Three strictly correlated electrons in a dot of 13 squares

In the continuous plane, the density ρ is constant on unit squares, listed with their lowest corners: A (1,0) 0.1, B (2,0) 0.15, C (0,1) 0.2, D (1,1) 0.25, E (3,1) 0.3, F (0,2) 0.1, G (1,2) 0.25, H (2,2) 0.35, J (0,3) 0.2, K (1,3) 0.3, L (2,3) 0.2, M (1,4) 0.25, P (2,4) 0.35. Pairs at distance d repel with w = 1/d. V is the least mean repulsion of any plan, a joint distribution of the 3 positions with density ρ.

Bounds on V are rounded outwards (lower ones down, upper ones up). Gaps come from the printed numbers.

With ∫rρ = (5.65, 8.15) and ∫r²ρ = 40.300, the mean d² of a pair is at most (40.300 − 98.345/3) ≈ 7.518, which would need a fixed centre of mass. As w is falling and convex in d², V ≥ 1.094.

A plan on cell centres becomes a continuous one, with the same distances, when all particles slide together across their cells. This one gives V ≤ 1.294:
probability | cells | d² | repulsion, rounded
0.1 | AHK | 5, 9, 2 | 0.447 + 0.333 + 0.707 = 1.487
0.05 | BGP | 5, 16, 5 | 0.447 + 0.250 + 0.447 = 1.144
0.1 | BJL | 13, 9, 4 | 0.277 + 0.333 + 0.500 = 1.110
0.05 | CEK | 9, 5, 8 | 0.333 + 0.447 + 0.354 = 1.134
0.15 | CHM | 5, 10, 5 | 0.447 + 0.316 + 0.447 = 1.210
0.05 | DEK | 4, 4, 8 | 0.500 + 0.500 + 0.354 = 1.354
0.1 | DJL | 5, 5, 4 | 0.447 + 0.447 + 0.500 = 1.394
0.1 | DKP | 4, 10, 2 | 0.500 + 0.316 + 0.707 = 1.523
0.1 | EGM | 5, 13, 4 | 0.447 + 0.277 + 0.500 = 1.224
0.1 | EGP | 5, 10, 5 | 0.447 + 0.316 + 0.447 = 1.210
0.1 | FHP | 4, 8, 4 | 0.500 + 0.354 + 0.500 = 1.354

For a lower bound, take any plan and round each coordinate up or down at random, independently and without bias, to a mesh of spacing h. That adds a variance of h²/6 on average, so if w″ ≤ κ the repulsion rises by at most κh²/6 for each pair and axis, or κh² in all. Lowering 1/d to (3c² − d²)/(2c³) for d < c makes κ = 2/c³. Whatever the plan, each cell's weight goes equally to its corners, giving node occupations m. So for any potential u on the nodes, the rounded plan costs at least the mesh bound, Σmu + min(repulsion − Σu), minimized over all their configurations. For h = 1 and c = 2.5, with an optimal u rounded:
y = 0, x = 1, 2, 3: m = 0.025, 0.0625, 0.0375; u = 0, 0.031, 0
y = 1, x = 0, 1, 2, 3, 4: m = 0.05, 0.1375, 0.125, 0.1125, 0.075; u = 0.075, 0.168, 0.22, 0.161, 0.042
y = 2, x = 0, 1, 2, 3, 4: m = 0.075, 0.2, 0.2125, 0.1625, 0.075; u = 0.171, 0.349, 0.41, 0.312, 0.135
y = 3, x = 0, 1, 2, 3: m = 0.075, 0.2125, 0.275, 0.1375; u = 0.202, 0.402, 0.477, 0.36
y = 4, x = 0, 1, 2, 3: m = 0.05, 0.1875, 0.275, 0.1375; u = 0.143, 0.32, 0.364, 0.286
y = 5, x = 1, 2, 3: m = 0.0625, 0.15, 0.0875; u = 0.135, 0.164, 0.116
Rounded down, Σmu is 0.8391 and the minimum is 0.2774, with particles at (2, 2), (2, 2) and (1, 5).

Finer meshes, with upper bounds from sliding plans across cells of side h (the best of which stands for V in gap/V), give
h | nodes | c | mesh bound | κh², rounded up | V ≥ | V ≤ | gap/V | time
1 | 24 | 2.5 | 1.116 | 0.128 | 0.988 | 1.294 | 25% | 0.02 s
1/2 | 74 | 2.2 | 1.178 | 0.047 | 1.131 | 1.237 | 8.7% | 0.08 s
1/3 | 150 | 2.1 | 1.194 | 0.024 | 1.170 | 1.227 | 4.7% | 0.3 s
1/4 | 252 | 2.1 | 1.196 | 0.014 | 1.182 | 1.224 | 3.4% | 1 s
1/6 | 534 | 2 | 1.2060 | 0.0070 | 1.1990 | 1.2213 | 1.8% | 14 s

Averages over the finest plan (uncertified):
one electron in | the others' centre | nearest neighbour
A, around (1.5, 0.5) | (1.9, 3.6) | 2.5
B, around (2.5, 0.5) | (1.8, 3.6) | 2.6
C, around (0.5, 1.5) | (2.2, 3.1) | 2.3
D, around (1.5, 1.5) | (2.0, 3.6) | 2.1
E, around (3.5, 1.5) | (1.5, 3.1) | 2.5
F, around (0.5, 2.5) | (2.6, 2.8) | 2.1
G, around (1.5, 2.5) | (2.5, 2.8) | 2.1
H, around (2.5, 2.5) | (1.2, 2.9) | 2.0
J, around (0.5, 3.5) | (2.3, 2.7) | 2.1
K, around (1.5, 3.5) | (2.1, 2.1) | 2.0
L, around (2.5, 3.5) | (1.4, 2.3) | 2.0
M, around (1.5, 4.5) | (1.9, 1.8) | 2.1
P, around (2.5, 4.5) | (1.8, 2.1) | 2.2